A static Holstein distortion of the Hubbard model on a chain with 8-rings and eight sites per cell at n = 3/4

Spin-½ electrons move on an infinite one-dimensional lattice with sites A, B, C, D, E, F, G and L in each cell. Each cell's bonds, with the far end's cell offset in brackets, are of three types:
  α: A–D, B–C, E–L, F–G
  β: A–E, C–G, E–A(1), G–C(1)
  γ: B–D, F–L
Coordination numbers are 3 for A, C, E and G, and 2 for B, D, F and L.

  H = −Σ_bonds t T_ij + Σ_sites U d_i,

with T_ij = Σ_σ (c†_iσ c_jσ + h.c.), n_i = n_i↑ + n_i↓ and d_i = n_i↑ n_i↓. Here t = 1 and U = 4. There are n = 3/4 electrons per site, or 6 per cell, and e is the ground-state energy per site. A static distortion adds u n_i to H on A and G, and subtracts it on C and E, at an elastic cost Ku² per site, with |u| ≤ 4. For which K does the minimum of Φ = e(u) + Ku² provably lie at u ≠ 0, and where?

Bounds on e, Φ and |u| are rounded outwards (lower ones down, upper ones up), and the limits on K down. Gaps come from the printed numbers.

Lower bounds come from Anderson's argument. In a symmetry-averaged state equivalent terms have equal means, so one cell of H − μ Σ n_i has the same mean as any cluster operator h with the same total coefficient for each type of term. That mean is at least the lowest level of h over all particle numbers, or the sum of these if several clusters share h. The equivalent sites are A ~ C ~ E ~ G and B ~ D ~ F ~ L. At u ≠ 0 only the symmetries that keep the distortion count, so some types split. The coefficients are optimized on the sites A0 B0 C0 D0 (I) and A0 E0 L0 A1 (II), and then on A0 C0 E0 F0 G0 L0 A1 C1, there with T_ij and S_i·S_j allowed on further pairs (S_i the spin at i), in 7 s a point. Sites are named by position, so B1 is site B of cell 1. Upper bounds are from matrix-product states of bond dimension up to 56. The gap between the two is given relative to the energy 0.910 that the undistorted trial state gains over uncorrelated sites, filled at random so as to minimize just the on-site terms. At u = 0 these have energy 0.

At u = 0, with sites numbered from 1 as listed, the coefficients on four sites, at μ = 0.37, round to
  h on I = −1.79(T_14 + T_23)/2 − 2 T_24 + 1.02(d_1 + d_3)/2 + 13.19(d_2 + d_4)/2 + 0.26(n_1 + n_3)/2 − (n_2 + n_4)/2.
  h on II = −2.21 T_23 − 4(T_12 + T_24)/2 + 3.27(d_1 + d_4)/2 + 11.71 d_2 + 2.81 d_3 − 0.48(n_1 + n_4)/2 − 1.26 n_2 − 0.48 n_3.
With 0, 1, 2, … electrons the lowest levels are about 0.00, −2.78, −4.024, −4.042, −3.87, −2.85, −1.62, 4.53, 12.73 on I; 0.00, −4.42, −6.942, −6.941, −6.80, −5.58, −3.90, 1.61, 13.35 on II. The proved minima give e ≥ [−4.0422 − 6.9422 + 0.37 × 6]/8 ≥ −1.096.

At u = 2, the coefficients on four sites, at μ = 0.31, round to
  h on I = −2 T_14 − 0.71 T_23 − 2 T_24 + 2.71 d_1 + 6.44 d_2 − 0.14 d_3 + 8 d_4 + 1.57 n_1 + 0.03 n_3 − 0.18 n_2 − 0.62 n_4.
  h on II = −4(T_12 + T_24)/2 − 1.29 T_23 + 5.29(d_1 + d_4)/2 + 1.56 d_3 + 8.14 d_2 + 1.81(n_1 + n_4)/2 − 4.65 n_2 − 0.44 n_3.
The levels are about 0.00, −3.00, −4.255, −4.252, −4.248, −2.37, 1.92, 9.17, 18.61 on I; 0.00, −6.09, −8.563, −8.564, −7.49, −6.07, −3.20, 1.92, 8.43 on II. The proved minima give e ≥ [−4.2546 − 8.5642 + 0.31 × 6]/8 ≥ −1.370.

The table's other lower bounds, including all those on 8 sites, come from separate certificates that are not shown. Unless stated otherwise, what follows uses the better lower bound in each row.
u | lower bound, 4 sites | lower bound, 8 sites | upper bound | gap
0 | −1.096 | −1.007 | −0.910 | 11%
0.25 | −1.142 | −1.010 | – | –
0.5 | −1.160 | −1.020 | −0.925 | 10%
1 | −1.212 | −1.057 | −0.968 | 9.8%
1.5 | −1.283 | −1.118 | −1.037 | 8.9%
2 | −1.370 | −1.201 | −1.129 | 7.9%
2.5 | −1.475 | −1.306 | −1.241 | 7.1%
3 | −1.596 | −1.429 | −1.373 | 6.2%
4 | −1.889 | −1.730 | – | –

The lattice distorts if some trial state has Φ below the lower bound at u = 0:
  u = 0.5: −0.925 is too high
  u = 1: −0.968 is too high
  u = 1.5: (−1.007 + 1.037)/1.5² proves it for K < 0.013
  u = 2: (−1.007 + 1.129)/2² proves it for K < 0.030
  u = 2.5: (−1.007 + 1.241)/2.5² proves it for K < 0.037
  u = 3: (−1.007 + 1.373)/3² proves it for K < 0.040
So u ≠ 0 for every K < 0.040. The bound from four sites would reach K < 0.030. If the trial energy at u = 0 were exact, the limit would be 0.060.

A symmetry reverses u, and e is concave in u since H is linear in it. So between grid points e lies above the chords of the lower bounds. At K = 0.033 the best trial state has Φ ≤ −1.373 + 0.033 × 3² ≤ −1.076.
range of u | slope of the chord | Φ is at least | verdict
0 to 0.25 | −0.012 | −1.009 | excluded
0.25 to 0.5 | −0.04 | −1.012 | excluded
0.5 to 1 | −0.074 | −1.024 | excluded
1 to 1.5 | −0.122 | −1.044 | excluded
1.5 to 2 | −0.166 | −1.069 | excluded
2 to 2.5 | −0.21 | −1.100 | possible
2.5 to 3 | −0.246 | −1.132 | possible
3 to 4 | −0.301 | −1.202 | possible
Solving for the crossings, and rounding outwards, leaves 2.09 ≤ |u| ≤ 4.

At K = 0.022, u = 3 gives Φ ≤ −1.175, which leaves 2.54 ≤ |u| ≤ 4. At K = 0.07, u = 0 gives Φ ≤ −0.910, which leaves |u| ≤ 2.14. At K = 0.2, u = 0 gives Φ ≤ −0.910, which leaves |u| ≤ 0.82.